Magnetization curves of an Ising model on the ruby lattice, with J₁, J₂, J₃, J₄ and J₆

The infinite ruby lattice has sites (−1,−1), (2,−1), (1,1), (3,1), (−1,2), (1,3), repeated with periods (5,0) and (0,5), with metric R² = x² + xy + y². Each site has a spin σ = ±1, and H = Σ J σᵢσⱼ, counting each pair once, with couplings labelled by symmetry class.

class | R² | example | pairs per site
1 | 3 | (2,−1) to (1,1) | 1
2 | 4 | (1,1) to (3,1) | 1
3 | 7 | (4,−1) to (1,1) | 1
4 | 9 | (−2,1) to (1,1) | 1
6 | 13 | (1,1) to (4,2) | 2

Bound the least energy per site E₀ at each magnetization M from 0 to 1, for (J₁, J₂, J₃, J₄, J₆) = (5, 4, −3, 3, 1), (3, 1, 1, −1, 1), (3, 3, 1, 1, 2), (10, −6, 3, 8, 1) and (6, 5, 3, −2, 1).

With spatial averages M = ⟨σ⟩ and C = ⟨σᵢσⱼ⟩, the energy per site is E = J₁C₁ + J₂C₂ + J₃C₃ + J₄C₄ + 2J₆C₆. An inequality that holds in every state of a small cluster can be averaged over all the cluster's symmetry images. That makes it a linear constraint on these moments in any configuration, periodic or not. Below, a, b, c, … are the values on a cluster's sites, in order, and brackets give the classes of their pairs. Coexisting domains of two structures attain the chord between their points (M, E). Kanamori's method proves a chord to be E₀ by writing E minus the chord as a sum of nonnegative terms.

For (5, 4, −3, 3, 1), E = 5C₁ + 4C₂ − 3C₃ + 3C₄ + 2C₆. A search of periodic cells suggests these structures, with moments (M, C₁, C₂, C₃, C₄, C₆):
I: σ = +1 only where x ≡ 2, 3 mod 5 (6-site cell); (−1/3, −1/3, −1/3, 1, −1/3, −1/3); E = −23/3
II: σ = −1 only where y ≡ 2, 3 mod 5 (6-site cell); (1/3, −1/3, −1/3, 1, −1/3, −1/3); E = −23/3
III: σ = +1 everywhere; (1, 1, 1, 1, 1, 1); E = 11

On the triangle a (1,1), b (4,2), c (1,3) [ac in class 2; bc in 3; ab in 6], ⟨(a+b−c)²⟩ = 3 − 2C₂ − 2C₃ + 2C₆ ≥ 1, as the sum is odd, so L₁ = 1 − C₂ − C₃ + C₆ ≥ 0.
On the triangle a (2,−1), b (3,1), c (−1,2) [ab in 3; ac in 4; bc in 6], (a−b+c)² ≥ 1 gives L₂ = 1 − C₃ + C₄ − C₆ ≥ 0.
On (1,1), (3,1), (−1,2) [ac in 1; ab in 2; bc in 6], (a+b+c)² ≥ 1 gives L₃ = 1 + C₁ + C₂ + C₆ ≥ 0.
On (−2,1), (1,1), (−1,2) [ac, bc in 1; ab in 4], (a+b+c)² ≥ 1 gives L₄ = 1 + 2C₁ + C₄ ≥ 0.
Chord I–II is exact, as E + 23/3 = (1/3)L₁ + (8/3)L₂ + (13/3)L₃ + (1/3)L₄ ≥ 0.
On (−2,1), (1,1) [in class 4], L₅ = ⟨(1−a)(1−b)⟩ = 1 − 2M + C₄ ≥ 0.
On (1,1), (3,1) [in class 2], L₆ = ⟨(1−a)(1−b)⟩ = 1 − 2M + C₂ ≥ 0.
On (2,−1), (1,1) [in class 1], L₇ = ⟨(1−a)(1−b)⟩ = 1 − 2M + C₁ ≥ 0.
Chord II–III is exact, as E − (28M − 17) = 2L₁ + 3L₅ + 6L₆ + 5L₇ + (1 − C₃) ≥ 0.

So in a field, with energy E − hM, M = 1/3 for 0 < h < 28 and M = 1 for h > 28. A linear program at fixed M also bounds E₀, starting from the range that the one-site moment leaves each term alone (Fréchet's inequalities). At the M of II these already give E₀ ≥ −23/3, which it attains. The L add nothing there.

For (3, 1, 1, −1, 1), E = 3C₁ + C₂ + C₃ − C₄ + 2C₆. The candidates are:
IV: σ = −1 only where x ≡ 1, 3 mod 5 (6-site cell); (0, −1, 1, −1, 1, −1); E = −6
V: σ = −1 only where 4x − y ≡ 2, 4, 7, 14 mod 15 (18-site cell); (1/3, −1/3, 1/3, −1/3, 1, −1/3); E = −8/3
VI: σ = −1 only where 4x − y ≡ 1, 13 mod 15 (18-site cell); (2/3, 1/3, 1/3, 1/3, 1, 1/3); E = 4/3
III: M = 1, E = 6

On (1,1), (4,2) [in class 6], L₈ = ⟨(1−a)(1−b)⟩ = 1 − 2M + C₆ ≥ 0.
On the rectangle a (2,−1), b (4,−1), c (1,1), d (3,1) [ac, bd in 1; ab, cd in 2; ad, bc in 3], ⟨(a+b+c+d−1)²⟩ = 5 − 8M + 4C₁ + 4C₂ + 4C₃ ≥ 1, so L₉ = 1 − 2M + C₁ + C₂ + C₃ ≥ 0.
Chord IV–V is exact, as E − (10M − 6) = 2L₇ + 2L₈ + L₉ + (1 − C₄) ≥ 0.
On (4,−1), (1,1) [in class 3], L₁₀ = ⟨(1−a)(1−b)⟩ = 1 − 2M + C₃ ≥ 0.
On a (2,−1), b (4,−1), c (1,1), d (3,1), e (−1,2), f (4,2), g (1,3), k (2,4), add these lines, whose means follow the arrows:
  −(a + f) − 2(b + e) − 3(c + d + g + k) → −18M
  bd + ce + gk → 3C₁
  2ab + cd + cg + dg + fk → 6C₂
  dk → C₃
  −bf − 2ae → −3C₄
  ag + bg + cf + ck + de → 5C₆
  ek − be → 0, in a further class 7, with R² = 19
Over 2⁸ states the least sum is −10, so L₁₁ = 10 − 18M + 3C₁ + 6C₂ + C₃ − 3C₄ + 5C₆ ≥ 0.
Chord V–VI is exact, as E − (12M − 20/3) = (5/2)L₇ + (7/6)L₈ + (5/6)L₁₀ + (1/6)L₁₁ + (1/2)(1 − C₄) ≥ 0.
Chord VI–III is exact, as E − (14M − 8) = L₆ + 3L₇ + 2L₈ + L₁₀ + (1 − C₄) ≥ 0.
So M = 0 for 0 < h < 10, M = 1/3 for 10 < h < 12, M = 2/3 for 12 < h < 14 and M = 1 for h > 14.

For (3, 3, 1, 1, 2), E = 3C₁ + 3C₂ + C₃ + C₄ + 4C₆. The candidates are:
IV: M = 0, E = −4
II: M = 1/3, E = −8/3
VII: σ = −1 only where x ≡ 3 mod 5 (6-site cell); (2/3, 1/3, 1/3, 1/3, 1/3, 1/3); E = 4
III: M = 1, E = 12

On (1,1), (4,2), (2,4) [bc in 2; ab, ac in 6], (a+b+c)² ≥ 1 gives L₁₂ = 1 + C₂ + 2C₆ ≥ 0.
On a (2,−1), b (1,1), c (3,1), d (−1,2) [ab, bd in 1; bc in 2; ac in 3; ad in 4; cd in 6], ⟨(a+b+c+d−1)²⟩ = 5 − 8M + 4C₁ + 2C₂ + 2C₃ + 2C₄ + 2C₆ ≥ 1, so L₁₃ = 2 − 4M + 2C₁ + C₂ + C₃ + C₄ + C₆ ≥ 0.
Chord IV–II is exact, as E − (4M − 4) = L₃ + L₁₂ + L₁₃ ≥ 0.
On a (−1,−3), b (1,−2), c (−3,−1), d (−1,−1), e (2,−1), f (−4,1), g (−2,1), k (1,1), l (3,1), m (−1,2), o (−4,3), p (1,3), r (−3,4), s (−1,4), add:
  −3(a + b + e + l) − 5(c + d + f + k + o + p + r + s) − 8(g + m) → −68M
  2gm + bd + be + cf + dg + ek + km + or + ps → 10C₁
  ac + ad + cd + fg + fo + go + kl + kp + lp + mr + ms + rs → 12C₂
  cg + df + gr + ks + mo + mp → 6C₃
  bg + dm + em + gk → 4C₄
  af + ag + bc + co + do + ep + fm + fr + gs + kr + lm + ls + os + pr → 14C₆
  cm + gp − (ae + bl) → 0, in class 7
Over 2¹⁴ states the least sum is −30, so L₁₄ = 15 − 34M + 5C₁ + 6C₂ + 3C₃ + 2C₄ + 7C₆ ≥ 0.
Chord II–VII is exact, as E − (20M − 28/3) = (1/3)L₅ + L₆ + (4/3)L₇ + (5/3)L₈ + (1/3)L₁₄ ≥ 0.
Chord VII–III is exact, as E − (24M − 12) = L₅ + 3L₆ + 3L₇ + 4L₈ + L₁₀ ≥ 0.
So M = 0 for 0 < h < 4, M = 1/3 for 4 < h < 20, M = 2/3 for 20 < h < 24 and M = 1 for h > 24. At M = 0 the linear program's bound, with Fréchet's inequalities always kept, drops from −4 to −6 without L₁₂. No other single L matters there.

For (10, −6, 3, 8, 1), E = 10C₁ − 6C₂ + 3C₃ + 8C₄ + 2C₆. The candidates are:
VIII: σ = −1 only where y ≡ 0 mod 2 (12-site cell); (0, −1/3, 1, −1/3, −1/3, −1/3); E = −41/3
IX: σ = −1 only at (2,−6), (4,−6), (−4,−4), (−2,−4), (6,−4), (8,−4), (−1,−3), (−4,−2), (6,−2), (−3,−1), (−1,−1), (1,1), (3,1), (−6,2), (4,2), (1,3), (−6,4), (2,4), (4,4), (7,4), (−4,6), (−2,6), (4,7), (−4,8), with periods (15,0), (0,15) (54-site cell); (1/9, −13/27, 1, −13/27, −1/27, −13/27); E = −365/27
X: σ = −1 only at (−4,−7), (1,−7), (6,−7), (11,−7), (−6,−3), (−1,−3), (4,−3), (9,−3), (−8,−1), (−6,−1), (−3,−1), (−1,−1), (2,−1), (4,−1), (7,−1), (9,−1), (1,1), (3,1), (−6,2), (9,2), (1,3), (−8,4), (−6,4), (7,4), (9,4), (−4,6), (−2,6), (1,6), (3,6), (9,7), (−4,8), (1,8), (7,9), (9,9), (−7,11), (−4,11), (−2,11), (1,11), (3,11), (11,11), with periods (20,0), (0,20) (96-site cell); (1/6, −7/12, 23/24, −7/12, 1/6, −13/24); E = −157/12
XI: σ = −1 only at (−1,−8), (4,−8), (11,−7), (−3,−6), (−1,−6), (2,−6), (4,−6), (−7,−4), (6,−4), (8,−4), (11,−4), (−1,−3), (6,−2), (11,−2), (−3,−1), (−1,−1), (−7,1), (1,1), (3,1), (6,1), (8,1), (11,1), (−4,3), (1,3), (6,3), (11,3), (−6,7), (−1,7), (4,7), (9,7), (−3,9), (−1,9), (2,9), (4,9), (7,9), (9,9), (−7,11), (11,11), with periods (20,0), (0,20) (96-site cell); (5/24, −7/12, 11/12, −7/12, 1/6, −1/2); E = −51/4
XII: σ = −1 only at (−3,−6), (−1,−6), (2,−6), (4,−6), (6,−4), (8,−4), (−1,−3), (6,−2), (−3,−1), (−1,−1), (1,1), (3,1), (6,1), (8,1), (−4,3), (1,3), (6,3), (−6,7), (−1,7), (4,7), with periods (15,0), (0,15) (54-site cell); (7/27, −13/27, 23/27, −13/27, −1/27, −1/3); E = −37/3
XIII: σ = −1 only at (−1,−3), (−3,−1), (−1,−1), (1,1), (3,1), (1,3), (−3,4), (3,6), with periods (10,0), (0,10) (24-site cell); (1/3, −1/3, 2/3, −1/3, −1/3, 0); E = −11
XIV: σ = −1 only at (−1,−3), (−3,−1), (−1,−1), (1,1), (3,1), (1,3), with periods (10,0), (0,10) (24-site cell); (1/2, 0, 1, 0, 0, 0); E = −6
III: M = 1, E = 17

On the sites of L₂, (a+b+c)² ≥ 1 gives L₁₅ = 1 + C₃ + C₄ + C₆ ≥ 0.
On the sites of L₃, (a−b+c)² ≥ 1 gives L₁₆ = 1 + C₁ − C₂ − C₆ ≥ 0.
On a (2,−1), b (4,−1), c (−1,2), d (4,2), e (1,3), f (2,4), add:
  −(a + c + d + e) → −4M
  −df − 2ab → −3C₂
  ce + de → 2C₃
  2ac + bd → 3C₄
  ae → C₆
  cf − bc → 0, in class 7
Over 2⁶ states the least sum is −5, so L₁₇ = 5 − 4M − 3C₂ + 2C₃ + 3C₄ + C₆ ≥ 0.
Chord VIII–IX is exact, as E − ((4/3)M − 41/3) = (14/3)L₄ + (7/3)L₁₅ + (2/3)L₁₆ + (1/3)L₁₇ + (13/3)(1 − C₂) ≥ 0.
On a cluster of 15 sites, optimized weights (not listed), checked on all 2¹⁵ states, give L₁₈ = 65 − 60M + 54C₁ − 22C₂ + 28C₄ + 11C₆ ≥ 0.
Chord IX–X is not proved: E − ((47/6)M − 59/4) = (269/144)L₄ + (43/24)L₁₅ + (25/18)L₁₆ + (29/48)L₁₇ + (13/144)L₁₈ + (13/16)(1 − C₂) ≥ 0 falls 13/36 short, at moments (1/6, −5/9, 1, −5/9, 1/9, −5/9) for which no structure was found.
Chord X–XI is not proved: E − (8M − 133/9) = (97/54)L₄ + (16/9)L₁₅ + (38/27)L₁₆ + (11/18)L₁₇ + (5/54)L₁₈ + (13/18)(1 − C₂) ≥ 0 falls 13/36 short, at moments (1/6, −5/9, 1, −5/9, 1/9, −5/9) for which no structure was found.
Chord XI–XII is not proved: E − ((90/11)M − 1466/99) = (2041/1188)L₄ + (349/198)L₁₅ + (424/297)L₁₆ + (245/396)L₁₇ + (113/1188)L₁₈ + (247/396)(1 − C₂) ≥ 0 falls 35/99 short.
On a (2,−1), b (4,−1), c (1,1), d (3,1), e (−1,2), f (4,2), g (2,4), add:
  −(a + b) − 2(c + d + e + f) → −10M
  ac + bd + ce + df → 4C₁
  cd − fg − 2ab → −2C₂
  2ae + bf → 3C₄
  cf + de → 2C₆
  eg − be → 0, in class 7
Over 2⁷ states the least sum is −7, so L₁₉ = 7 − 10M + 4C₁ − 2C₂ + 3C₄ + 2C₆ ≥ 0.
Chord XII–XIII is exact, as E − (18M − 17) = 2L₄ + (7/2)L₇ + (1/2)L₁₆ + (3/2)L₁₇ + (1/2)L₁₉ ≥ 0.
Chord XIII–XIV is exact, as E − (30M − 21) = 2L₅ + (15/2)L₇ + (1/2)L₁₆ + (3/2)L₁₇ + (1/2)L₁₉ ≥ 0.
Chord XIV–III is exact, as E − (46M − 29) = 8L₅ + 10L₇ + 2L₈ + 3L₁₀ + 6(1 − C₂) ≥ 0.
So M = 0 for 0 < h < 4/3, M = 1/3 for 18 < h < 30, M = 1/2 for 30 < h < 46 and M = 1 for h > 46. This leaves out the structures next to an unproved chord. At M = 1/9 the linear program's bound drops from −365/27 to −21613/1467 without L₄, −127/9 without L₁₅, −41/3 without L₁₆ and −125/9 without L₁₇. No other single L matters there.

For (6, 5, 3, −2, 1), E = 6C₁ + 5C₂ + 3C₃ − 2C₄ + 2C₆. The candidates are:
IV: M = 0, E = −8
V: M = 1/3, E = −4
XV: σ = −1 only at (1,−2), (−6,−1), (−3,−1), (−2,1), (1,1), (−6,2), (4,4), (−4,6), with periods (10,−10), (5,10) (36-site cell); (5/9, 1/9, 1/9, 2/9, 7/9, 2/9); E = 7/9
VI: M = 2/3, E = 10/3
III: M = 1, E = 14

On the sites of L₂, (b+c−a)² ≥ 1 gives L₂₀ = 1 − C₃ − C₄ + C₆ ≥ 0.
Chord IV–V is exact, as E − (12M − 8) = L₇ + 5L₉ + 2L₂₀ ≥ 0.
On a (2,−1), b (4,−1), c (1,1), d (3,1), e (1,3) [ac, bd in 1; ab, cd, ce, de in 2; ad, bc in 3; ae, be in 6], ⟨(a+b+c+d+e−2)²⟩ = 9 − 20M + 4C₁ + 8C₂ + 4C₃ + 4C₆ ≥ 1, so L₂₁ = 2 − 5M + C₁ + 2C₂ + C₃ + C₆ ≥ 0.
On the sites of L₁₁, add:
  −(a + f) − 2(b + e) − 3(c + d + g + k) → −18M
  bd + ce + gk → 3C₁
  2ab + cd + cg + dg + fk → 6C₂
  ad + bc + dk + eg + fg → 5C₃
  −bf − 2ae → −3C₄
  ck → C₆
  ek − be → 0, in class 7
Over 2⁸ states the least sum is −10, so L₂₂ = 10 − 18M + 3C₁ + 6C₂ + 5C₃ − 3C₄ + C₆ ≥ 0.
Chord V–XV is exact, as E − ((43/2)M − 67/6) = (7/2)L₇ + (5/24)L₁₁ + (1/2)L₂₁ + (11/24)L₂₂ ≥ 0.
On a cluster of 15 sites, optimized weights (not listed), checked on all 2¹⁵ states, give L₂₃ = 14 − 28M + 3C₁ + 8C₂ + 4C₃ − 2C₄ + 5C₆ ≥ 0.
Chord XV–VI is not proved: E − (23M − 613/51) = (3/17)L₆ + (64/17)L₇ + (13/102)L₁₁ + (1/17)L₂₁ + (43/102)L₂₂ + (3/17)L₂₃ ≥ 0 falls 1/51 short, at moments (29/51, 7/51, 7/51, 11/51, 13/17, 11/51) for which no structure was found.
Chord VI–III is exact, as E − (32M − 18) = 5L₆ + 6L₇ + 2L₈ + 3L₁₀ + 2(1 − C₄) ≥ 0.
So M = 0 for 0 < h < 12, M = 1/3 for 12 < h < 43/2 and M = 1 for h > 32. This leaves out the structures next to an unproved chord. At M = 0 the linear program's bound drops from −8 to −52/5 without L₉. No other single L matters there.

The searches whose results were kept took 4 s.